(s + p)⊗t₁ᵤ pseudo-Jahn–Teller model: bounds on ⟨σz⟩

A level |s⟩ (σz = −1) and three degenerate levels |i⟩ (σz = +1) are mixed by three degenerate vibrations aᵢ. Their number of quanta, N = Σaᵢ†aᵢ, has no cut-off, and in units of one quantum
H = N + 0.25σz + 0.4Σᵢ(|s⟩⟨i| + |i⟩⟨s|)(aᵢ + aᵢ†).
Enclose ⟨σz⟩ in the lowest of the states that H connects to |s⟩ with no quanta.

Bounds are rounded outwards (lower ones down, upper ones up), and pivots are rounded down. Widths come from the printed numbers.

Rotations and reflections leave one state for each N: (Σaᵢ†²)ʲ on the starting state for N = 2j, and Σaᵢ†|i⟩⟨s| on that for N = 2j+1. Raising an |s⟩ state gives Σaᵢaᵢ† = N + 3 as the squared norm, and lowering it gives N. In this chain d(n) = ⟨n|H|n⟩ and β(n) = ⟨n−1|H|n⟩², counting sites from 0.
d(2j) = 2j − 0.25, β(2j) = 0.16(2j).
d(2j+1) = (2j+1) + 0.25 = 2j + 1.25, β(2j+1) = 0.16(2j+3).
Thus d = −0.25, 1.25, 1.75, 3.25, 3.75, 5.25, 5.75, 7.25, … and β = 0, 0.48, 0.32, 0.8, 0.64, 1.12, 0.96, 1.44, ….

The lowest state is a trial state for H + εσz, whose lowest level therefore obeys E(ε) ≤ E(0) + ε⟨σz⟩. So E(0) is needed from above, and E(±ε) from below. The state ψ = (100, −42, 11, −3) has Σψ² = 11894 and Σdψ² = −2500 + 2205 + 211.75 + 29.25 = −54, and the links subtract 2(4200√0.48 + 462√0.32 + 33√0.8) ≥ 6401.4, so ⟨H⟩ ≤ (−54 − 6401.4)/11894 ≤ −0.5427. Its own value of σz, (−10000 + 1764 − 121 + 9)/11894 ≈ −0.702, is no bound.

For ε = 0.05, d(2j) = 2j − 0.3 and d(2j+1) = 2j + 1.3. For any weight q > 0, a link can lower the energy by at most qψ(n)² + (β/q)ψ(n−1)², by a completed square. So H ≥ diag R, with R(n) = d(n) − q(n) − β(n+1)/q(n+1) and q(0) = 0. The weights q(2j) = 0.64(2j) and q(2j+1) = 0.64(2j+3) give
R(2j) = 2j − 0.3 − 0.64(2j) − 0.25 = 0.72j − 0.55,
R(2j+1) = 2j + 1.3 − 0.64(2j+3) − 0.25 = 0.72j − 0.87.
Beyond site 3, R(n) ≥ R(5) = 0.57 ≥ x = −0.5787, so there the pivots of H − x, eliminated inwards by p(n) = d(n) − x − β(n+1)/p(n+1), are at least q(n). From q(4) = 2.56, rounding down:
p(3): 3.8787 − 0.64/2.56 → 3.6287
p(2): 2.2787 − 0.8/3.6287 → 2.0582
p(1): 1.8787 − 0.32/2.0582 → 1.7232
p(0): 0.2787 − 0.48/1.7232 → 0.0001
All are positive, so E(0.05) ≥ −0.5787.

For ε = −0.05, d(2j) = 2j − 0.2 and d(2j+1) = 2j + 1.2. The same q gives R(2j) = 0.72j − 0.45 and R(2j+1) = 0.72j − 0.97. Beyond site 3, R(n) ≥ R(5) = 0.47 ≥ x = −0.5089, and from q(4) = 2.56:
p(3): 3.7089 − 0.64/2.56 → 3.4589
p(2): 2.3089 − 0.8/3.4589 → 2.0776
p(1): 1.7089 − 0.32/2.0776 → 1.5548
p(0): 0.3089 − 0.48/1.5548 → 0.0001
So E(−0.05) ≥ −0.5089.

Hence ⟨σz⟩ ≥ (−0.5787 + 0.5427)/0.05 = −0.72 and ⟨σz⟩ ≤ (−0.5427 + 0.5089)/0.05 = −0.676. With more digits in the energies:
last site kept | ε | lower | upper | width/range of σz
1 | ±0.1 | −1.07 | −0.26 | 0.41
1 | ±0.01 | −4.38 | 3.04 | 3.7
1 | ±0.001 | −37.8 | 36.4 | 37
3 | ±0.1 | −0.725 | −0.669 | 0.028
3 | ±0.01 | −0.718 | −0.679 | 0.020
3 | ±0.001 | −0.87 | −0.53 | 0.17
7 | ±0.1 | −0.724 | −0.670 | 0.027
7 | ±0.01 | −0.7016 | −0.6963 | 0.0027
7 | ±0.001 | −0.69919 | −0.69865 | 2.7e-4

The curvature −E″(0) ≈ 0.52 adds about 0.52|ε| to the width at small ε, while errors in the energies are divided by |ε|. From the row with last site 7 and ε = ±0.001, −0.69919 ≤ ⟨σz⟩ ≤ −0.69865.